Cutting an 11-site piece of the triangular lattice into fragments: lower bounds in the Hubbard model

The sites, with one orbital each, lie on a triangular grid:

   1
 2   3   4   5   6
           7   8
     9  10
      11

The 15 nearest-neighbour bonds are 1–2–3–4–5–6, 7–8, 9–10–11, 1–3, 4–7, 5–7, 5–8, 6–8, 7–10 and 9–11. The Hamiltonian is H = −t Σ hᵢⱼ + U Σ nᵢ↑nᵢ↓, where hᵢⱼ = Σσ (c†ᵢσ cⱼσ + h.c.) hops along a bond. Here t = −1 and U = 6, so energies are in units of |t|.

We bound E₀, the lowest energy of this finite lattice model with 10 electrons, using interacting pieces of at most five sites.

Bounds are rounded outwards (lower ones down, upper ones up), unless marked “about”. Gaps and percentages come from the printed numbers.

From above, the best determinant found, with Sᶻ = 1, gives −5.168 and a Lanczos vector of spin 1 over 213,444 determinants gives E₀ ≤ −6.474, with a hopping energy of −9.48. For a lower bound, put xᵢ = nᵢ − 1 and qᵢ = xᵢ²/2. Since Σxᵢ = −1, the on-site terms equal 6Σqᵢ − 3, and any multiple μ(Σxᵢ + 1) can be subtracted. If H is cut into pieces, E₀ is at least the sum of their lowest eigenvalues, each taken over all electron numbers N and spins S (Anderson's bound).

Start with the stars (a site and its neighbours). A piece that lies inside a larger one is dropped. Each term is shared equally among those of the five pieces that contain it. Here μ = −1.8, which leaves a constant of −1.2. Like pieces share a row.

piece | how many | N, S | energy ≥
h₁₂ + h₁₃ + h₂₃ + 0.5h₃₄ + 6(q₁ + q₂) + 3q₃ + 1.5q₄ + 1.8(x₁ + x₂) + 0.9x₃ + 0.45x₄ | 2 | 3, 1/2 | −1.529
0.5h₃₄ + (1/3)(h₄₅ + h₄₇ + h₅₇) + 3q₃ + 1.5(q₄ + q₇) + 2q₅ + 0.9x₃ + 0.45(x₄ + x₇) + 0.6x₅ | 1 | 4, 0 | −0.744
(1/3)(h₄₅ + h₄₇ + h₅₇) + h₅₆ + h₆₈ + 0.5(h₅₈ + h₇₈) + 1.5(q₄ + q₇) + 2q₅ + 6q₆ + 3q₈ + 0.45(x₄ + x₇) + 0.6x₅ + 1.8x₆ + 0.9x₈ | 1 | 4, 0 | −1.920
(1/3)(h₄₅ + h₄₇ + h₅₇) + 0.5(h₅₈ + h₇₈ + h₇,₁₀) + 1.5(q₄ + q₇) + 2q₅ + 3(q₈ + q₁₀) + 0.45(x₄ + x₇) + 0.6x₅ + 0.9(x₈ + x₁₀) | 1 | 4, 0 | −1.159

So E₀ ≥ −1.2 − 2×1.529 − 0.744 − 1.920 − 1.159 = −8.081. The pieces' ground states disagree: ⟨h₅₇⟩ is −1.21 in {3, 4, 5, 7} but −0.14 in {4, 5, 6, 7, 8} (the symmetry-averaged trial state has −0.57), and ⟨q₇⟩ is 0.073 in {3, 4, 5, 7} but 0.214 in {7, 9, 10, 11} (the trial state has 0.156). Moving a little of a term to the piece where it contributes the higher energy raises the sum.

The next table tunes the shares, then adds a free-electron piece that spans the whole graph (its minimum is −Σ|one-electron levels|), and then lets overlapping pieces trade terms Sᵢ·Sⱼ, xᵢxⱼ and longer hops that cancel in the sum. Each entry has its own tuned μ.

pieces | how many | sites in each | equal | tuned | free piece | trades | gap/hopping energy | seconds
bonds | 15 | 2 | −18.03 | −17.80 | −11.89 | −11.89 | 57% | 1.4
stars | 5 | 4–5 | −7.85 | −7.24 | −7.24 | −7.15 | 7.1% | 2.8
connected triples | 19 | 3 | −11.26 | −8.50 | −8.49 | −8.46 | 21% | 3.7
connected sets of four | 27 | 4 | −12.07 | −7.46 | −7.46 | −7.35 | 9.2% | 16

For the stars, the three steps remove 44%, 0% and 7% of the equal shares' gap. Without the free piece, the tuned bonds do worse than simply dropping U, which gives about −13.61.

Here is a whole certificate on the stars, with the shares from the column “tuned” rounded. Here μ = −1.5, which leaves a constant of −1.5. A piece's slack is its mean in the trial state less its bound.

piece | copies | N, S | energy ≥ | slack
h₁₂ + h₁₃ + h₂₃ + 0.4h₃₄ + 6(q₁ + q₂) + 4.1q₃ + 0.85q₄ + 1.5(x₁ + x₂) + 1.1x₃ + 0.25x₄ | 1 | 4, 0 | −1.225 | 0.093
0.6h₃₄ + 0.5h₄₅ + 0.35h₄₇ + 0.1h₅₇ + 1.9q₃ + 3.45q₄ + 0.75q₅ + 0.4q₇ + 0.4x₃ + x₄ + 0.2x₅ + 0.1x₇ | 1 | 3, 1/2 | −0.817 | 0.151
0.45h₄₅ + 0.3h₄₇ + h₅₆ + h₆₈ + 0.65h₅₇ + 0.95h₅₈ + 0.55h₇₈ + 1.15q₄ + 4.85q₅ + 6q₆ + 1.7q₇ + 4.75q₈ + 0.15x₄ + 1.25x₅ + 1.5x₆ + 0.2x₇ + 1.15x₈ | 1 | 5, 1/2 | −1.672 | 0.188
0.05(h₄₅ + h₅₈) + 0.35h₄₇ + 0.25h₅₇ + 0.45h₇₈ + 0.6h₇,₁₀ + 0.55q₄ + 0.4q₅ + 3.3q₇ + 1.25q₈ + 1.9q₁₀ + 0.1x₄ + 0.05x₅ + 1.05x₇ + 0.35x₈ + 0.45x₁₀ | 1 | 5, 3/2 | −0.819 | 0.294
0.4h₇,₁₀ + h₉,₁₀ + h₉,₁₁ + h₁₀,₁₁ + 0.6q₇ + 6(q₉ + q₁₁) + 4.1q₁₀ + 0.15x₇ + 1.5(x₉ + x₁₁) + 1.05x₁₀ | 1 | 4, 0 | −1.241 | 0.074

So E₀ ≥ −1.5 − 1.225 − 0.817 − 1.672 − 0.819 − 1.241 = −7.274. The slacks add up to 0.800, which is this certificate's gap, and 37% of that lies in the piece on {4, 5, 7, 8, 10}. The best entry in the table of all the cuts gives −7.15 ≤ E₀ ≤ −6.474.